Bounds on the lowest ²B₃u and ⁴B₁g levels of three electrons on four charges 3/2 (60° rhombus, R = 1.5 bohr)

Three electrons move in the continuum around fixed point charges: X(1), X(2), X(3) and X(4) go round a rhombus of side R, whose angle at X(1) is 60°, where R = 1.5. In atomic units Ĥ = h₁ + h₂ + h₃ + 1/r₁₂ + 1/r₁₃ + 1/r₂₃, with h = −∇²/2 − (3/2)/r_X(1) − (3/2)/r_X(2) − (3/2)/r_X(3) − (3/2)/r_X(4). Energies omit the Coulomb energy among the centres, 5·(9/4)/1.5 + (9/4)/2.598 ≈ 8.366. The point group is D2h, with X(1) at (1.30, 0, 0), X(2) at (0, 0.75, 0), X(3) at (−1.30, 0, 0) and X(4) at (0, −0.75, 0). In each of the sectors ²B₃u (transforming like x) and ⁴B₁g (transforming like xy), the levels are E₀ ≤ E₁ ≤ …, with each multiplet counted once. Enclose E₀.

Bounds are rounded outwards (lower ones and ρ down, upper ones up). Percentage gaps come from the printed numbers.

The simplest bound unites the centres. With the hydrogen-like g_A = −∇²/2 − 6/r_A, h = (1/4)g_X(1) + (1/4)g_X(2) + (1/4)g_X(3) + (1/4)g_X(4), so dropping the repulsion and filling each g's shells gives at least −40.5 for doublets (1s² 2s) and −27 for quartets (1s 2s 2p). The states of h below −0.91 are counted by the eigenvalues above 1 of its Birman–Schwinger kernel. Expanding that in 1540 Sturmians, with a bound on the rest, shows that eigenvalue number 29 is at most 0.963, so there are only 28: 7×ag + 5×b₃u + 5×b₂u + 4×b₁u + 2×b₁g + 2×b₂g + 2×b₃g + au. Gaussian orbitals |i⟩ approximate those, and b₃u + 2×ag + b₁g + b₂g + b₂u + b₃g more allow for correlation. Bounds on their residuals prove h ≥ Σ eᵢ|i⟩⟨i| − 0.91(1 − P), where P projects on all 35. These are the main ones used below, with their radius about the centre of charge, their mean inverse distance from each kind of centre (which shows where they sit) and their e:

orbital | √⟨r²⟩ | ⟨1/r_X(1)⟩ | ⟨1/r_X(2)⟩ | e
1ag | 1.04 | 0.81 | 1.16 | −4.580
1b₃u | 1.46 | 1.09 | 0.70 | −3.544
1b₂u | 1.27 | 0.63 | 1.24 | −3.361
2ag | 1.65 | 1.00 | 0.78 | −2.738
1b₁u | 1.6 | 0.58 | 0.69 | −2.552
2b₂u | 2.8 | 0.41 | 0.56 | −1.639
2b₃u | 2.9 | 0.48 | 0.42 | −1.615
3b₃u | 2.6 | 0.53 | 0.47 | −1.300

Without repulsion a configuration has its bare energy, the sum of its e. Bazley's projection restores part of the repulsion: by Cauchy–Schwarz, 1/r₁₂ is at least the operator that is (Q r₁₂ Q)⁻¹ on a set Q of orbital pairs and 0 elsewhere. One use of it is to split Ĥ into pairs, as half the sum of hᵢ + hⱼ + 2/rᵢⱼ. Each term is then above −7.033 (³B₃u) as a triplet and −7.581 (¹Ag) as a singlet. That gives (3/4)(−7.033 − 7.581) ≥ −10.961 for doublets, which have on average 3/2 pairs of each kind, and (3/2)(−7.033) ≥ −10.550 for quartets, whose three pairs are all triplets. With the three projected repulsions kept together, a state with an electron outside P is only known to lie above the other two electrons' bound plus that electron's −0.91. That is a ceiling on the bounds, at −8.325 − 0.91 = −9.235 for doublets and −7.565 − 0.91 = −8.475 for quartets. With all pairs in Q, the sectors with the lowest bounds are:

sector | lowest configuration | bare | configurations | E₀ ≥
²B₃u | (1ag)² 1b₃u | −4.580 − 4.580 − 3.544 = −12.704 | 1876 | −10.654
²B₂u | (1ag)² 1b₂u | −4.580 − 4.580 − 3.361 = −12.521 | 1876 | −10.356
²Ag | (1ag)² 2ag | −4.580 − 4.580 − 2.738 = −11.898 | 1938 | −9.964
²B₁u | (1ag)² 1b₁u | −4.580 − 4.580 − 2.552 = −11.712 | 1752 | −9.750
²B₁g | 1ag 1b₃u 1b₂u | −4.580 − 3.544 − 3.361 = −11.485 | 1814 | −9.615
⁴B₁g | 1ag 1b₃u 1b₂u | −4.580 − 3.544 − 3.361 = −11.485 | 856 | −9.749
⁴B₃u | 1ag 1b₃u 2ag | −4.580 − 3.544 − 2.738 = −10.862 | 836 | −9.279
⁴B₂g | 1ag 1b₃u 1b₁u | −4.580 − 3.544 − 2.552 = −10.676 | 796 | −9.059
⁴B₂u | 1ag 1b₂u 2ag | −4.580 − 3.361 − 2.738 = −10.679 | 836 | −8.989
⁴B₃g | 1ag 1b₂u 1b₁u | −4.580 − 3.361 − 2.552 = −10.493 | 796 | −8.797

The next bare energies in ²B₃u are 1ag 1b₃u 2ag at −10.862, (1ag)² 2b₃u at −10.775 and (1ag)² 3b₃u at −10.460. The next bare energies in ⁴B₁g are 1ag 1b₃u 2b₂u at −9.763, 1b₃u 1b₂u 2ag at −9.643 and 1ag 1b₂u 2b₃u at −9.556. With Q limited to pairs of the lowest orbitals (47 s in all), the ceiling and the first two levels' bounds are:

orbitals | ²B₃u ceiling | E₀ ≥ | E₁ ≥ | ⁴B₁g ceiling | E₀ ≥ | E₁ ≥
2 | −9.316 | −10.808 | −10.346 | −8.852 | −10.969 | −9.645
3 | −9.298 | −10.790 | −10.346 | −8.517 | −9.858 | −9.247
4 | −9.285 | −10.750 | −9.991 | −8.499 | −9.842 | −9.229
6 | −9.268 | −10.731 | −9.974 | −8.496 | −9.829 | −9.226
9 | −9.267 | −10.720 | −9.973 | −8.493 | −9.808 | −9.223
13 | −9.261 | −10.700 | −9.652 | −8.486 | −9.791 | −8.781
28 | −9.254 | −10.683 | ceiling | −8.482 | −9.776 | ceiling
31 | −9.239 | −10.661 | ceiling | −8.476 | −9.757 | ceiling
35 | −9.235 | −10.654 | ceiling | −8.475 | −9.749 | ceiling

For a normalized ψ of K symmetrized correlated Gaussians, λ = ⟨Ĥ⟩ is an upper bound and r = (Ĥ − λ)ψ is the residual. If λ < ρ ≤ E₁, then (Ĥ − E₀)(Ĥ − ρ) ≥ 0, which gives Temple's E₀ ≥ λ − ‖r‖²/(ρ − λ). Even with half its kinetic energy, h is certified to stay above −5.8. So with T the electrons' kinetic energy and any s > 0, Ĥ + c ≥ (T + s)/2 for c = 17.4 + s/2. Dividing the product by Ĥ + c discounts the residual's short wavelengths, and gives the weighted bound E₀ ≥ λ − μ(ρ + c)/(ρ − λ) for a certified μ ≥ 2⟨r|(T + s)⁻¹|r⟩. Both norms are rounded up far enough to cover the rounding of λ.

²B₃u has ρ = −9.235, s = 5 and c = 19.9:

K | λ | ‖r‖² | μ | Temple's bound | weighted bound | seconds
2 | −10.281 | 6.23 | 0.374 | −16.24 | −14.095 | 0.4
4 | −10.476 | 4.79 | 0.151 | −14.34 | −11.774 | 0.9
8 | −10.529 | 3.56 | 0.0699 | −13.29 | −11.106 | 1.8
16 | −10.559 | 2.50 | 0.0298 | −12.45 | −10.800 | 4.8
32 | −10.5712 | 1.39 | 0.0105 | −11.62 | −10.6551 | 15
64 | −10.5753 | 0.849 | 0.00322 | −11.209 | −10.6010 | 54
128 | −10.57644 | 0.431 | 0.000808 | −10.898 | −10.58287 | 220

In the last row ρ − λ = 1.34144, so the weighted bound subtracts 0.000808·10.665/1.34144 ≤ 0.00643.

⁴B₁g has ρ = −8.475, s = 5 and c = 19.9:

K | λ | ‖r‖² | μ | Temple's bound | weighted bound | seconds
2 | −9.473 | 6.31 | 0.327 | −15.80 | −13.217 | 0.3
4 | −9.623 | 4.56 | 0.126 | −13.60 | −10.877 | 0.8
8 | −9.680 | 3.31 | 0.0531 | −12.43 | −10.184 | 1.9
16 | −9.701 | 2.25 | 0.0208 | −11.54 | −9.895 | 5.7
32 | −9.7108 | 1.28 | 0.00622 | −10.75 | −9.7684 | 17
64 | −9.7133 | 0.715 | 0.00168 | −10.291 | −9.7289 | 62
128 | −9.71396 | 0.372 | 0.000443 | −10.015 | −9.71805 | 230

In the last row ρ − λ = 1.23896, so the weighted bound subtracts 0.000443·11.425/1.23896 ≤ 0.00409.

Here are the lower bounds together. In brackets is each one's gap to the best upper bound, relative to the ionization energy (the ion's ground energy, from a separate trial function, less this level's upper bound: −8.286 + 10.576 = 2.290 for ²B₃u) and the mean electron repulsion (1.686 for ⁴B₁g).

method | ²B₃u | ⁴B₁g
united centres | −40.5 (1307%) | −27 (1025%)
bare | −12.704 (93%) | −11.485 (105%)
pairs | −10.961 (17%) | −10.550 (50%)
Bazley, 35 orbitals | −10.654 (3.4%) | −9.749 (2.1%)
Temple | −10.898 (14%) | −10.015 (18%)
weighted | −10.58287 (0.28%) | −9.71805 (0.24%)
E₀ ∈ | [−10.58287, −10.57644] | [−9.71805, −9.71396]

⁴B₁g − ²B₃u is in [0.85839, 0.86891], and the first row whose bound on ⁴B₁g proves that order is "pairs". Adding at least 8.366 for the centres puts ²B₃u above −2.217, at least 1.158 above separated centres with one 1s electron on a charge 3/2, one 1s electron on another charge 3/2 and one 1s electron on another charge 3/2 (−9/8 − 9/8 − 9/8 = −3.375). Adding at least 8.366 for the centres puts ⁴B₁g above −1.353, at least 2.022 above separated centres with one 1s electron on a charge 3/2, one 1s electron on another charge 3/2 and one 1s electron on another charge 3/2. The lowest doublet is ²B₃u, as the same methods give ²B₂u ≥ −10.356, ²Ag ≥ −9.964, ²B₁u ≥ −9.750 and at least −9.615 in every other sector. The lowest quartet is ⁴B₁g, as the same methods give ⁴B₃u ≥ −9.279, ⁴B₂g ≥ −9.059, ⁴B₂u ≥ −8.989 and at least −8.797 in every other sector. The last trial functions have these means, which are not bounds (Σ runs over the electrons or their pairs, and equivalent centres are averaged):

state | kinetic energy | r₁₂ | Σ1/rᵢⱼ | Σ1/r_X(1) | Σ1/r_X(2)
²B₃u | 3.968 | 1.87 | 1.966 | 2.682 | 2.822
⁴B₁g | 4.786 | 2.02 | 1.686 | 2.495 | 2.901